Three strictly correlated electrons in a nanocrystal of 13 cubes

In continuous space, the density ρ is constant on unit cubes, listed with their lowest corners: A (0,0,0) 0.45, B (0,1,0) 0.4, C (1,1,0) 0.2, D (0,2,0) 0.35, E (1,2,0) 0.2, F (2,2,0) 0.1, G (1,3,0) 0.15, H (0,1,1) 0.3, J (1,1,1) 0.15, K (0,2,1) 0.25, L (1,2,1) 0.15, M (0,2,2) 0.2, P (1,2,2) 0.1. Pairs at distance d repel with w = 1/d. V is the least mean repulsion of any plan, a joint distribution of the 3 positions with density ρ.

Bounds on V are rounded outwards (lower ones down, upper ones up). Gaps come from the printed numbers.

With ∫rρ = (2.65, 5.7, 2.95) and ∫r²ρ = 21.00, the mean d² of a pair is at most (21.00 − 48.22/3) ≈ 4.93, which would need a fixed centre of mass. As w is falling and convex in d², V ≥ 1.351.

A plan on cell centres becomes a continuous one, with the same distances, when all particles slide together across their cells. This one gives V ≤ 1.677:
probability | cells | d² | repulsion, rounded
0.05 | ACK | 2, 5, 3 | 0.7071 + 0.4472 + 0.5774 = 1.7317
0.1 | ADH | 4, 2, 2 | 0.5000 + 0.7071 + 0.7071 = 1.9142
0.05 | ADJ | 4, 3, 3 | 0.5000 + 0.5774 + 0.5774 = 1.6548
0.1 | ADL | 4, 6, 2 | 0.5000 + 0.4082 + 0.7071 = 1.6153
0.1 | ADP | 4, 9, 5 | 0.5000 + 0.3333 + 0.4472 = 1.2805
0.05 | AHL | 2, 6, 2 | 0.7071 + 0.4082 + 0.7071 = 1.8224
0.2 | BEM | 2, 5, 5 | 0.7071 + 0.4472 + 0.4472 = 1.6015
0.1 | BFK | 5, 2, 5 | 0.4472 + 0.7071 + 0.4472 = 1.6015
0.1 | BJK | 2, 2, 2 | 0.7071 + 0.7071 + 0.7071 = 2.1213
0.15 | CGH | 4, 2, 6 | 0.5000 + 0.7071 + 0.4082 = 1.6153

For a lower bound, take any plan and round each coordinate up or down at random, independently and without bias, to a mesh of spacing h. That adds a variance of h²/6 on average, so if w″ ≤ κ the repulsion rises by at most κh²/6 for each pair and axis, or 3κh²/2 in all. Lowering 1/d to (3c² − d²)/(2c³) for d < c makes κ = 2/c³. Whatever the plan, each cell's weight goes equally to its corners, giving node occupations m. So for any potential u on the nodes, the rounded plan costs at least the mesh bound, Σmu + min(repulsion − Σu), minimized over all their configurations. For h = 1 and c = 2.4, with an optimal u rounded:
y = 0, z = 0, x = 0, 1: m = 0.05625, 0.05625; u = 0.089, 0.137
y = 1, z = 0, x = 0, 1, 2: m = 0.10625, 0.13125, 0.025; u = 0.287, 0.34, 0.214
y = 2, z = 0, x = 0, 1, 2, 3: m = 0.09375, 0.14375, 0.0625, 0.0125; u = 0.359, 0.412, 0.27, 0.051
y = 3, z = 0, x = 0, 1, 2, 3: m = 0.04375, 0.0875, 0.05625, 0.0125; u = 0.234, 0.29, 0.179, 0
y = 4, z = 0, x = 1, 2: m = 0.01875, 0.01875; u = 0.087, 0
y = 0, z = 1, x = 0, 1: m = 0.05625, 0.05625; u = 0.141, 0.195
y = 1, z = 1, x = 0, 1, 2: m = 0.14375, 0.1875, 0.04375; u = 0.375, 0.431, 0.287
y = 2, z = 1, x = 0, 1, 2, 3: m = 0.1625, 0.25, 0.1, 0.0125; u = 0.449, 0.523, 0.358, 0.086
y = 3, z = 1, x = 0, 1, 2, 3: m = 0.075, 0.1375, 0.075, 0.0125; u = 0.325, 0.378, 0.237, 0.035
y = 4, z = 1, x = 1, 2: m = 0.01875, 0.01875; u = 0.123, 0.035
y = 1, z = 2, x = 0, 1, 2: m = 0.0375, 0.05625, 0.01875; u = 0.271, 0.322, 0.198
y = 2, z = 2, x = 0, 1, 2: m = 0.09375, 0.14375, 0.05; u = 0.341, 0.397, 0.253
y = 3, z = 2, x = 0, 1, 2: m = 0.05625, 0.0875, 0.03125; u = 0.218, 0.272, 0.162
y = 2, z = 3, x = 0, 1, 2: m = 0.025, 0.0375, 0.0125; u = 0.108, 0.161, 0.054
y = 3, z = 3, x = 0, 1, 2: m = 0.025, 0.0375, 0.0125; u = 0.038, 0.072, 0.013
Rounded down, Σmu is 0.9432 and the minimum is 0.306, with particles at (1, 2, 1), (1, 2, 1) and (1, 2, 1).

Finer meshes, with upper bounds from sliding plans across cells of side h (the best of which stands for V in gap/V), give
h | nodes | c | mesh bound | 3κh²/2, rounded up | V ≥ | V ≤ | gap/V | time
1 | 45 | 2.4 | 1.249 | 0.218 | 1.031 | 1.677 | 43% | 0.04 s
1/2 | 209 | 2 | 1.387 | 0.094 | 1.293 | 1.511 | 14% | 0.8 s
None of these lower bounds beats the first one, from the moments.

Averages over the finest plan (uncertified):
one electron in | the others' centre | nearest neighbour
A, around (0.5, 0.5, 0.5) | (1.0, 2.3, 1.1) | 1.9
B, around (0.5, 1.5, 0.5) | (1.2, 2.3, 1.3) | 1.7
C, around (1.5, 1.5, 0.5) | (0.5, 2.1, 1.3) | 1.7
D, around (0.5, 2.5, 0.5) | (1.0, 1.5, 1.3) | 1.7
E, around (1.5, 2.5, 0.5) | (0.5, 1.5, 1.2) | 1.8
F, around (2.5, 2.5, 0.5) | (0.5, 1.9, 1.2) | 2.1
G, around (1.5, 3.5, 0.5) | (0.7, 1.4, 1.0) | 2.1
H, around (0.5, 1.5, 1.5) | (1.1, 2.2, 0.6) | 1.6
J, around (1.5, 1.5, 1.5) | (0.5, 2.0, 0.6) | 1.8
K, around (0.5, 2.5, 1.5) | (1.1, 1.5, 0.6) | 1.7
L, around (1.5, 2.5, 1.5) | (0.5, 1.4, 0.7) | 1.7
M, around (0.5, 2.5, 2.5) | (1.0, 1.9, 0.6) | 2.1
P, around (1.5, 2.5, 2.5) | (0.7, 1.7, 0.6) | 2.1